Casimir bounds for Mn₆Fe₃ as a triangle of triangles

Sites 1, 3, 4, 6, 7, 9 are Mn²⁺ (s = 5/2); sites 2, 5, 8 are Fe³⁺ (s = 5/2). H = Σ J Sᵢ·Sⱼ over 12 bonds (model values, cm⁻¹):
J = 10 on 1–2, 2–3, 4–5, 5–6, 7–8, 8–9
J = 4 on 1–9, 3–4, 6–7
J = 1 on 1–3, 4–6, 7–9
Bound E₀, the lowest of its 1.0×10⁷ energies, by splitting H into solvable pieces.

Bounds are rounded outwards (lower ones down, upper ones up). Gaps, the slack and its shares come from the printed numbers.

If H is a sum of pieces, E₀ is at least the sum of their lowest eigenvalues. S(A) sums the spins on the sites A, so S(A)² = Σ s(s+1) + 2Σ Sᵢ·Sⱼ. Two such spins of sizes a and b, coupled to c (written a ⊗ b → c), have S(A)·S(B) = [c(c+1) − a(a+1) − b(b+1)]/2. Images are under the 6 symmetries generated by (1 3)(4 9)(5 8)(6 7) and (1 4 7)(2 5 8)(3 6 9).

Minimizing each bond, E₀ ≥ −6×10×(5/2)×(5/2 + 1) − 3×(5/2)×(5/2 + 1) − 3×4×(5/2)×(5/2 + 1) = −656.25. That would need S₁·S(2,3,9) = −3×8.75 = −26.25, below its minimum −21.25.

A star is a site with some of its neighbours. A linear program shares the couplings among stars:
  0.5 S₁·S(2,3,9) ≥ −0.5×(5/2)×(15/2 + 1) = −10.625; likewise S₃·S(1,2,4), S₄·S(3,5,6), S₆·S(4,5,7), S₇·S(6,8,9) and S₉·S(1,7,8)
  1.5 S₁·S(2,9) ≥ −1.5×(5/2)×(5 + 1) = −22.5; likewise S₃·S(2,4), S₄·S(3,5), S₆·S(5,7), S₇·S(6,8) and S₉·S(1,8)
  8 S₂·S(1,3) ≥ −8×(5/2)×(5 + 1) = −120; likewise S₅·S(4,6) and S₈·S(7,9)
Pairs in several pieces get their full J: 8 + 1.5 + 0.5 = 10 on 1–2; 2×0.5 = 1 on 1–3; 2×1.5 + 2×0.5 = 4 on 1–9 (and pairs equivalent by symmetry). So E₀ ≥ −6×10.625 − 6×22.5 − 3×120 = −558.75. No weights do better: ⟨Sᵢ·Sⱼ⟩ = −7.5 on 1–2, 1–9, 2–3, 3–4, 4–5, 5–6, 6–7, 7–8, 8–9; −6.25 on 1–3, 4–6, 7–9 obeys all such inequalities at this energy. But it makes S(1,2,3)² = 26.25 + 2×(−2×7.5 − 6.25) = −16.25, below its minimum 0.75.

Adding triangles:
  2 S₁·S(2,9) ≥ −2×(5/2)×(5 + 1) = −30; likewise S₃·S(2,4), S₄·S(3,5), S₆·S(5,7), S₇·S(6,8) and S₉·S(1,8)
  0.5 S(1,2,3)² ≥ 0.5×(1/2)×(3/2) = 0.375; likewise S(4,5,6)² and S(7,8,9)²
  7 S₂·S(1,3) ≥ −7×(5/2)×(5 + 1) = −105; likewise S₅·S(4,6) and S₈·S(7,9)
Pairs in several pieces get their full J: 7 + 2 + 1 = 10 on 1–2; 2×2 = 4 on 1–9 (and pairs equivalent by symmetry). Subtract the squares' s(s+1) terms, 4.5×8.75 = 39.375. So E₀ ≥ −6×30 + 3×0.375 − 3×105 − 39.375 = −533.25.

S(A)², S(B)² and S(A)·S(B) commute, so mixed pieces are solvable too, bonded or not:
  1.7 S₁·S(2,9) + 0.425 S(2,9)² is least at 5/2 ⊗ 5 → 5/2: 1.7×(−15) + 0.425×30 = −12.75 [6 images]
  −0.85 S₁·S(3,8) + 0.225 S(3,8)² is least at 5/2 ⊗ 4 → 13/2: −0.85×10 + 0.225×20 = −4 [6 images]
  8.3 S₂·S(1,3) + 1.35 S(1,3)² is least at 5/2 ⊗ 5 → 5/2: 8.3×(−15) + 1.35×30 = −84 [3 images]
  −0.45 S₂·S(6,7) + 0.3 S(6,7)² is least at 5/2 ⊗ 1 → 7/2: −0.45×2.5 + 0.3×2 = −0.525 [3 images]
Pairs in several pieces get their full J: 8.3 + 1.7 = 10 on 1–2; 2.7 − 2×0.85 = 1 on 1–3; 0.45 − 0.45 = 0 on 1–5; 0.85 − 0.85 = 0 on 1–8; 2×1.7 + 0.6 = 4 on 1–9 (and pairs equivalent by symmetry). Subtract the squares' s(s+1) terms, 17.7×8.75 = 154.875. So E₀ ≥ −6×12.75 − 6×4 − 3×84 − 3×0.525 − 154.875 = −508.95.

Any state's mean energy bounds E₀ from above. A collinear state with 2, 4, 6, 8 down frustrates 1–3, 1–9, 4–6, 7–9 and gives −6×62.5 − 2×25 + 3×6.25 + 25 = −381.25. In a coupled state Sᵢ acts as gᵢS(A) (projection theorem), with g = 1 at first. Joining A to B adds the energy K times the product S(A)·S(B), where K = Σ J gᵢgⱼ over the bonds between them:
  Align S(1,3) to 5: g = 1/2, inner bonds 1×6.25 = 6.25.
  Align S(4,6) to 5: g = 1/2, inner bonds 1×6.25 = 6.25.
  Align S(7,9) to 5: g = 1/2, inner bonds 1×6.25 = 6.25.
  S(1,3) with S₂, 5 ⊗ 5/2 → 5/2: product (8.75 − 30 − 8.75)/2 = −15, K = 2×10×(1/2) = 10, energy −150; g scales by (30 − 15)/8.75 = 12/7 and −5/7.
  S(4,6) with S₅, 5 ⊗ 5/2 → 5/2: product (8.75 − 30 − 8.75)/2 = −15, K = 2×10×(1/2) = 10, energy −150; g scales by (30 − 15)/8.75 = 12/7 and −5/7.
  S(1,2,3) with S(4,5,6), 5/2 ⊗ 5/2 → 2: product (6 − 8.75 − 8.75)/2 = −5.75, K = 4×(6/7)×(6/7) = 144/49, energy −828/49; g scales by 1/2 and 1/2.
  S(7,9) with S₈, 5 ⊗ 5/2 → 5/2: product (8.75 − 30 − 8.75)/2 = −15, K = 2×10×(1/2) = 10, energy −150; g scales by (30 − 15)/8.75 = 12/7 and −5/7.
  S(1…6) with S(7,8,9), 2 ⊗ 5/2 → 1/2: product (0.75 − 6 − 8.75)/2 = −7, K = 2×4×(3/7)×(6/7) = 144/49, energy −144/7.
So E₀ ≤ 3×6.25 − 3×150 − 828/49 − 144/7 < −468.71, with S = 1/2.

method | certified E₀ | relative gap to −490.59
12 bonds | ≥ −656.25 | 34%
+ 27 stars | ≥ −558.75 | 14%
+ 3 triangles | ≥ −533.25 | 8.7%
18 pieces as above | ≥ −508.95 | 3.7%
best mixed pieces found (0.1 s) | ≥ −508.62 | 3.7%
SDP, ⟨O†O⟩ ≥ 0 for O linear in the spins (8 moments, <0.1 s) | ≥ −575.33 | 17%
SDP, O quadratic (132 moments, <0.1 s) | ≥ −493.97 | 0.69%
collinear | ≤ −381.25 | 22%
coupled | ≤ −468.71 | 4.5%
matrix-product state (80 multiplets kept, S = 1/2, 0.8 s) | ≤ −490.59 | 0

Uncertified ⟨Sᵢ·Sⱼ⟩, averaged over images, in the matrix-product state (coupled state in brackets): −7.24 (−7.50) on 1–2, 5.30 (6.25) on 1–3, −6.03 (−3.12) on 1–9. The last split's slack, −490.59 + 508.95 = 18.36, divides among its pieces by how far their means in that state (from unrounded correlations) exceed their minima:
piece | mean | minimum | share with images
1.7 S₁·S(2,9) + 0.425 S(2,9)² | −11.76 | −12.75 | 32%
8.3 S₂·S(1,3) + 1.35 S(1,3)² | −82.19 | −84 | 30%
−0.85 S₁·S(3,8) + 0.225 S(3,8)² | −3.32 | −4 | 22%
−0.45 S₂·S(6,7) + 0.3 S(6,7)² | 0.43 | −0.525 | 16%